Delsarte–Yudin and Cohn–Woo three-point bounds for 69 particles on the sphere S⁵ with the logarithmic repulsion −ln r

N = 69 classical particles lie on the unit sphere in ℝ⁶, and r is the chord between two. The energy E sums −ln r over all 2346 pairs, and E₀ is its minimum.

Bounds are rounded outwards (lower ones down, upper ones up). The percentages that pairs and triples leave or close come from the printed bounds.

With t = x·y = 1 − r²/2, a pair has f(t) = −½ ln(2 − 2t). The zonal polynomials of S⁵ are P₁ = t, P₂ = (6t² − 1)/5, P₃ = (8t³ − 3t)/5, P₄ = (80t⁴ − 48t² + 3)/35, P₅ = (24t⁵ − 20t³ + 3t)/7, P₆ = (112t⁶ − 120t⁴ + 30t² − 1)/21, … By the addition theorem, each structure factor S_k = 1 + (2/69) Σ_pairs P_k(t) is a sum of squares. For h = Σ c_k P_k,
E = 2380.5 c₀ − 34.5 h(1) + Σ_pairs (f − h) + 34.5 Σ_(k≥1) c_k S_k,
so E₀ ≥ 2380.5 c₀ − 34.5 h(1) if h ≤ f and c₁, c₂, … ≥ 0.

Where should h touch f? The uniform moments are ⟨t^j⟩ = 0, 1/6, 0, 1/16, 0, 1/32, … If S₁ to S_m vanished, a particle's 68 partners would have Σ t^j = 69⟨t^j⟩ − 1 = −1, 21/2, −1, 53/16, −1, 37/32, … up to j = m. Rule m, the Gauss or Radau quadrature for these sums, puts w partners at each root t of a polynomial. As f's derivatives are nonnegative, its Hermite interpolant there is an h ≤ f. Each has c_k ≥ 0, and proves E₀ ≥ 34.5 Σ w f. The last column is the rule's own 1 + Σ w P_(m+1)(t), which no real configuration can make negative. All entries are calculated from the unrounded t and w.
m | polynomial | t (w) | f(t) | lower bound | S_(m+1)
1 | 68t + 1 | −0.015 (68) | −0.3539 | −830.2 | −13
2 | (t + 1)(134t − 19) | −1 (9.32), 0.142 (58.68) | −0.6931, −0.2701 | −769.8 | −13
3 | 124t² + 10t − 19 | −0.434 (31.79), 0.353 (36.21) | −0.5267, −0.1287 | −738.48 | −3.7
4 | (t + 1)(152t² − 18t − 19) | −1 (2.13), −0.299 (36.79), 0.418 (29.07) | −0.6931, −0.4775, −0.07620 | −733.53 | −2.9
5 | 112t³ + 40t² − 32t − 5 | −0.681 (10.3), −0.141 (34.33), 0.465 (23.37) | −0.6061, −0.4126, −0.03419 | −731.667 | 0.55
At m = 6 the rule needs w = −0.91 at t = −1. Rule 5 has S₇ = 3.5, S₈ = 1.5, S₉ = −0.97, S₁₀ = 0.90, S₁₁ = 1.5. Imposing S_k ≥ 0 up to k = 20 gives −731.547.

For an explicit h of degree 5, round the nodes to −0.7, −0.7, −0.15, −0.15, 0.45, 0.45 (doubled where h is tangent). Calculated unrounded and shown to 7 decimals, f's divided differences are
order 0: −0.6118877, −0.6118877, −0.4164546, −0.4164546, −0.0476551, −0.0476551
order 1: 0.2941176, 0.355333, 0.4347826, 0.6146658, 0.9090909
order 2: 0.1113007, 0.1444538, 0.2998053, 0.4907085
order 3: 0.0602785, 0.1350882, 0.3181721
order 4: 0.065052, 0.1592033
order 5: 0.0818708
h = −0.6118877 + 0.2941176(t + 0.7) + 0.1113007(t + 0.7)² + 0.0602785(t + 0.7)²(t + 0.15) + 0.065052(t + 0.7)²(t + 0.15)² + 0.0818708(t + 0.7)²(t + 0.15)²(t − 0.45)
= −0.3467266 + 0.4980716t + 0.2456522t² + 0.1845802t³ + 0.1673904t⁴ + 0.0818708t⁵
= −0.2953226 + 0.58264 P₁ + 0.2884053 P₂ + 0.1580036 P₃ + 0.0732333 P₄ + 0.023879 P₅.
Here f − h = (t + 0.7)²(t + 0.15)²(t − 0.45)² f⁽⁶⁾(ξ)/720 ≥ 0, h(1) = 0.8308386 and E₀ ≥ −731.68.

Could real particles follow rule 5? Call its shells A, B, C. The polynomials ℓ_a = Σ ℓ_ak P_k that are 1 on shell a and 0 on the others are 0.1636 − 0.5236 P₁ + 1.3491 P₂, 0.4576 − 0.6609 P₁ − 2.5503 P₂, 0.3787 + 1.1845 P₁ + 1.2012 P₂. Sums of their products would be uniform averages, so a pair in shell c, at t, would carry 69 Σ ℓ_ak ℓ_bk P_k(t)/n_k − ℓ_a(1)δ_bc − ℓ_b(1)δ_ac triangles with the other sides a and b, where n_k = 1, 6, 20 counts harmonics. The table uses the unrounded t and ℓ, and takes each triangle on one of its sides.
ab on c | Gram determinant | count
AA on A | −1.02 | −0.042
AB on A | −0.077 | 0.988
AC on A | 0.288 | 8.355
BB on A | 0.47 | 19.016
BC on A | 0.39 | 14.326
CC on A | −0.189 | 0.688
BB on B | 0.935 | 15.298
BC on B | 0.763 | 12.327
CC on B | 0.487 | 6.743
CC on C | 0.553 | 12.159
The count is negative for AA on A. The count is positive, although a negative determinant forbids the triangle, for AB on A and CC on A.

For three distinct particles x, y, z let u = x·y, v = x·z, p = y·z − uv and q = (1 − u²)(1 − v²). The zonal polynomials of the azimuths about x become Q₀ = 1, Q₁ = p, Q₂ = (5p² − q)/4, Q₃ = (7p³ − 3pq)/4, Q₄ = (21p⁴ − 14p²q + q²)/8, Q₅ = (33p⁵ − 30p³q + 5pq²)/8, … Averaged over triples, M_k[i, j] = 67⟨u^i v^j Q_k⟩ + ⟨u^(i+j) (1 − u²)^k⟩ is positive semidefinite, by the same addition theorem, and the Gram determinant requires q ≥ p². A semidefinite program adds this up to total degree D, and interval arithmetic verifies its bound.
D | moments | nearest shells t (w) with w > 0.06, uncertified | lower bound | seconds
10 | 66 | −0.74 (6.3), −0.43 (10.3), −0.09 (29), 0.47 (22.4) | no gain | 0.97
12 | 101 | −0.74 (6.3), −0.42 (10.3), −0.15 (0.2), −0.09 (28.7), 0.47 (22.4) | no gain | 4.9
14 | 146 | …, −0.44 (4.2), −0.36 (7), −0.08 (27.5), 0.29 (0.3), 0.47 (22.2) | −731.539 | 4.8
16 | 203 | …, −0.4 (9.1), −0.14 (18.3), −0.02 (11), 0.24 (0.8), 0.47 (21.8) | −731.515 | 27

The best of 1000 numerical descents has, numerically, 52 kinds of site, with t from −0.884 to 0.639. Its verified energy gives −731.515 ≤ E₀ ≤ −731.174. Random positions average −684.25, so the correlation energy (the amount that the upper bound saves) is 46.92. Pairs alone leave 0.79% of the correlation energy. Triples close 0% of that at D = 10, 0% at D = 12, 2.1% at D = 14 and 8.6% at D = 16, leaving 0.73%.

At D = 16 the gain over pairs (uncertified) falls to 91% without q ≥ p², 92% without M₀, 28% without M₁, 19% without M₂, 25% without M₃, 56% without M₄ and 50% without M₅. These tests don't cover the other constraints. S₁ to S₉ are 0, 0, 0, 0.0013, 0, 0.92, 2.9, 1.3, 0.032 in the relaxed optimum (where 0 means under 10⁻⁴) and 0, 0.00012, 0.00046, 0.0078, 0.028, 1.3, 2.4, 0.92, 0.49 in the trial. On the trial, the certificate's slack comes from M₅ (30%), penalized triangles (25%), M₄ (17%), M₃ (11%), M₂ (8%) and smaller terms (9%). No pair's slack can exceed the gap, so interval bounds on it show that a ground state has every r ≥ 0.19.